Boundary terms in a cluster bound for the pair-hopping model on the two-leg ladder at n = 1

Spin-½ electrons move on an infinite one-dimensional lattice with sites A and B in each cell. Each cell's bonds, with the far end's cell offset in brackets, are of two types:
  α (legs): A–A(1), B–B(1)
  β (rungs): A–B
Each site has three bonds.

  H = Σ_bonds [−t T_ij − W P_ij],

with T_ij = Σ_σ (c†_iσ c_jσ + h.c.) and P_ij = c†_i↑ c†_i↓ c_j↓ c_j↑ + h.c. Here t = 1 and W = 0.5. There is n = 1 electron per site, and e is the ground-state energy per site.

Take the cluster A0 B0 A1 B1 A2 B2, with sites numbered 1 to 6 in that order. Sites are named by position, so B1 is site B of cell 1. Which equalities between the means of equivalent operators raise its lower bound on e most, starting from equal weights?

Bounds are rounded outwards (lower ones down, upper ones up). Gaps and percentages come from the printed numbers.

Averaging a ground state over the lattice's symmetries keeps its energy and gives equivalent terms equal means. All sites are equivalent. So if a cluster operator h has the same total coefficient, for each type of term, as one cell of H, then 2e = ⟨h⟩, which is at least the lowest level λ of h over all sectors of particle number and Sᶻ. Particle–hole symmetry makes a chemical potential unnecessary. A cluster's means refer to the lowest state of h, or to a mixture if there are several. The cluster has the bonds α 13 24 35 46, β 12 34 56. Equal weights give
  h = −0.5(T_13 + T_24 + T_35 + T_46) − (1/3)(T_12 + T_34 + T_56) − 0.25(P_13 + P_24 + P_35 + P_46) − (1/6)(P_12 + P_34 + P_56),
and e ≥ −1.9124. The largest sector has 400 states. Some of the means that should agree are (uncertified)
  T_12 1.022, T_34 −0.042;
  P_12 0.189, P_34 0.039.

Upper bounds come from trial states. Uncorrelated sites, filled at random, have energy 0. A BCS state (on-site pair amplitudes up to 0.07) gives e ≤ −1.5272. Matrix-product states of bond dimension 16, 40 and 100 give e ≤ −1.4481, −1.5122 and −1.5332. A gap is the distance from a lower bound to −1.5332, relative to the energy 1.5332 gained over the uncorrelated sites.

If operators F and G are equivalent in the lattice, a multiple of F − G may be added to h, and the best one forces ⟨F⟩ = ⟨G⟩. Below, operators are averaged over the permutations generated by (1 2)(3 4)(5 6) and (1 5)(2 6). We write q_i = n_i − 1, S_i for the spin at i, Y_ij = Σ_σ (c†_iσ c_jσ + h.c.)(n_i,−σ − n_j,−σ)² and R_kij = c†_k↑ c†_k↓ (c_i↓ c_j↑ + c_j↓ c_i↑) + h.c. For the five types of operator whose means disagree most, among simple ones on up to three orbitals, imposing just the most violated relation gives
  T_12 − T_34, with mean 1.064: e ≥ −1.8140;
  Y_12 − Y_34, with mean 0.715: e ≥ −1.8260;
  q_3² T_12 − q_1² T_34, with mean 0.596: e ≥ −1.8331;
  q_3 T_14 − q_1 T_23, with mean 0.407: e ≥ −1.8507;
  R_123 − R_314, with mean 0.372: e ≥ −1.8485.
Each step below makes such trials and keeps the best, reoptimizing all coefficients. An arrow is a translation, and ~ another symmetry.
step | F | G | their sites | ⟨F⟩, ⟨G⟩ before | both after | lower bound | its rise as a share of the starting gap
1 | T_12 | T_34 | A0 B0 → A1 B1 | 1.022, −0.042 | 0.651 | −1.8140 | 26%
2 | P_12 | P_34 | A0 B0 → A1 B1 | 0.162, 0.087 | 0.105 | −1.8085 | 1.5%
3 | S_3·S_4 | S_1·S_2 | A1 B1 → A0 B0 | −0.039, −0.044 | −0.040 | −1.8084 | 0.03%
4 | q_3 T_14 | q_1 T_23 | A1 A0 B1 ~ A0 B0 A1 | −0.223, −0.228 | −0.224 | −1.8084 | 0%

Steps 3 and 4 bring in operators that h did not contain. Rounded to three decimals, the final certificate adds to h
  0.32(T_12 − T_34) + 0.319(P_12 − P_34) + 0.107(S_3·S_4 − S_1·S_2) + 0.021(q_3 T_14 − q_1 T_23).
With 0, 1, 2, … electrons the lowest levels are about 0.00, −1.16, −2.53, −2.86, −3.29, −3.45, −3.617, −3.45, −3.29, −2.86, −2.53, −1.16, 0.00. The proved minimum gives e ≥ −3.6167/2 ≥ −1.8084.

Optimizing the weights of H's terms imposes 2 relations and gives −1.8085. Whole families, with X_ij = Σ_σ (c†_iσ c_jσ + h.c.)(n_i,−σ − ½) and S_ij = ½ c†_i σ c_j + h.c. (σ being the Pauli matrices), add to that:
family | more relations | lower bound | share of that gap closed
+ the families on up to two orbitals together | 6 | −1.8084 | 0.04%
+ the families on up to three orbitals together | 14 | −1.8083 | 0.1%
The families S_i·S_j, q_k² S_i·S_j, R_kij, q_i q_j, Y_ij, S_k·S_ij, q_i², X_ij, q_i² q_j², q_k² T_ij and q_k T_ij, with 14 relations in all, gain next to nothing alone and have no row. The last row took 0.2 s from a warm start, and the four chosen relations reach 99.9% of its gain over their starting point.

The gap 0.2751 of the best bound splits among the terms of H by the difference of their uncertified means:
term | coefficient per site | mean in the bound | in the best trial state | part of the gap
T_ij on α bonds | −1 | 1.3144 | 1.0635 | 0.251
P_ij on α bonds | −0.5 | 0.2680 | 0.2159 | 0.026
T_ij on β bonds | −0.5 | 0.6671 | 0.6536 | 0.007
P_ij on β bonds | −0.25 | 0.1055 | 0.1397 | −0.009

Result: −1.8083 ≤ e ≤ −1.5332, a gap of 18%. The lower bound comes from adding the families on up to three orbitals together, by a separate certificate that is not shown.